Saturation field of competing exchange on the square-kagome lattice with centred octagons, J = (−1, 0.5, 0.8, 1)

Spins 1/2 sit on the infinite square-kagome lattice with centred octagons. Its 2D cell has seven sites (A, B1, B2, C1 to C4), and C2(0,1) is C2 shifted by (0,1) cells. Each cell's 20 bonds form four symmetry classes:
class 1, J₁ = −1: B1–C1, B1–C2, B1–C3, B1–C4, B2–C1, B2–C2(0,1), B2–C3(1,0), B2–C4(1,1) (making a connected net)
class 2, J₂ = 0.5: C1–C2(0,1), C1–C3, C2–C4, C3–C4(0,1) (making squares)
class 3, J₃ = 0.8: A–B1, A–B1(1,0), A–B2, A–B2(0,−1) (spokes, making a connected net)
class 4, J₄ = 1: A–C1, A–C2, A–C3(1,0), A–C4(1,0) (spokes, making four-arm stars)
H = Σ J Sᵢ·Sⱼ − h Σ Sᶻᵢ counts each bond once, with ħ = 1. Bound h*, the least h at which the fully polarized state is a ground state.

Bounds are rounded outwards (lower ones down, upper ones up). Gaps come from the printed bounds.

Let p₁, p₂, p₃, p₄ average the singlet projector Π = 1/4 − S·S by class, and n average ν = 1/2 − Sᶻ. A cell's energy exceeds the polarized state's by 8p₁ − 2p₂ − 3.2 p₃ − 4p₄ + 7hn. Since 0 ≤ Πᵢⱼ ≤ νᵢ + νⱼ, and the antiferromagnetic couplings sum to 7.2 at A, 1.6 at B1 and 2 at C1, h* ≤ 7.2.

Give a magnon, or one flipped spin, the amplitudes u = 6, −1, −1, −1, −1, −1, −1 on A, B1, B2, C1, C2, C3, C4 in every cell. A bond's Π is then (Δu)²/2, and by class Σ(Δu)² is 0, 0, 4 × 7² = 196 and 4 × 7² = 196. So h* ≥ (0.8 × 196 + 196)/(2 × 42) = 21/5 = 4.2.

This optimized state lies below the polarized one for h under its entry, by interval arithmetic.
state | h* ≥
one magnon, with Bloch phases (0°, 0°) per cell | 4.221
A search for compact bound states of two, three or four magnons found none that beats one magnon.

Spread the coefficients of 8p₁ − 2p₂ − 3.2 p₃ − 4p₄ + 7hn over a cluster to make an operator W, perhaps with added terms whose weights cancel over equivalent places. If W ≥ 0, then summing its symmetry copies shows that no state lies below the polarized one, so h* ≤ h. Here is one of 12 clusters tried with tuned weights, the best trade-off of bound and simplicity in its size range:
I, a triangle with two of its eight neighbours: B1, C1, C3, A, A(−1,0)
The table has the best h at which a search by Newton's method certified each, to 0.001, with the number of free weights in brackets.
cluster | sites | equal weights | tuned weights | added pair terms | added three-site terms | gap relative to 4.221 | seconds
I | 5 | 4.222 | none free | none free | none free | 0.024% | 0.1

At h = 4.23, number the sites of I from 1 to 5 and share out these weights evenly:
Π, class 1, total 8: 8 over 1–2, 1–3
Π, class 2, total −2: −2 over 2–3
Π, class 3, total −3.2: −3.2 over 1–4, 1–5
Π, class 4, total −4: −4 over 2–4, 3–5
ν, A sites, total 4.23: 4.23 over 4, 5
ν, B sites, total 8.46: 8.46 over 1
ν, C sites, total 16.92: 16.92 over 2, 3
With 1 to 5 flipped spins, W's lowest levels are 0.0048, 0.21, 9.8, 20, 30. Interval Cholesky factorization proves W ≥ 0.0047 outside the polarized state, where it vanishes, so h* ≤ 4.23. The table's 4.222 comes from a separate certificate at that h, with equal weights.

The best upper bound is the table's entry for I with equal weights, whose certificate isn't printed. So 4.221 ≤ h* ≤ 4.222. The two sides are only 0.001 apart.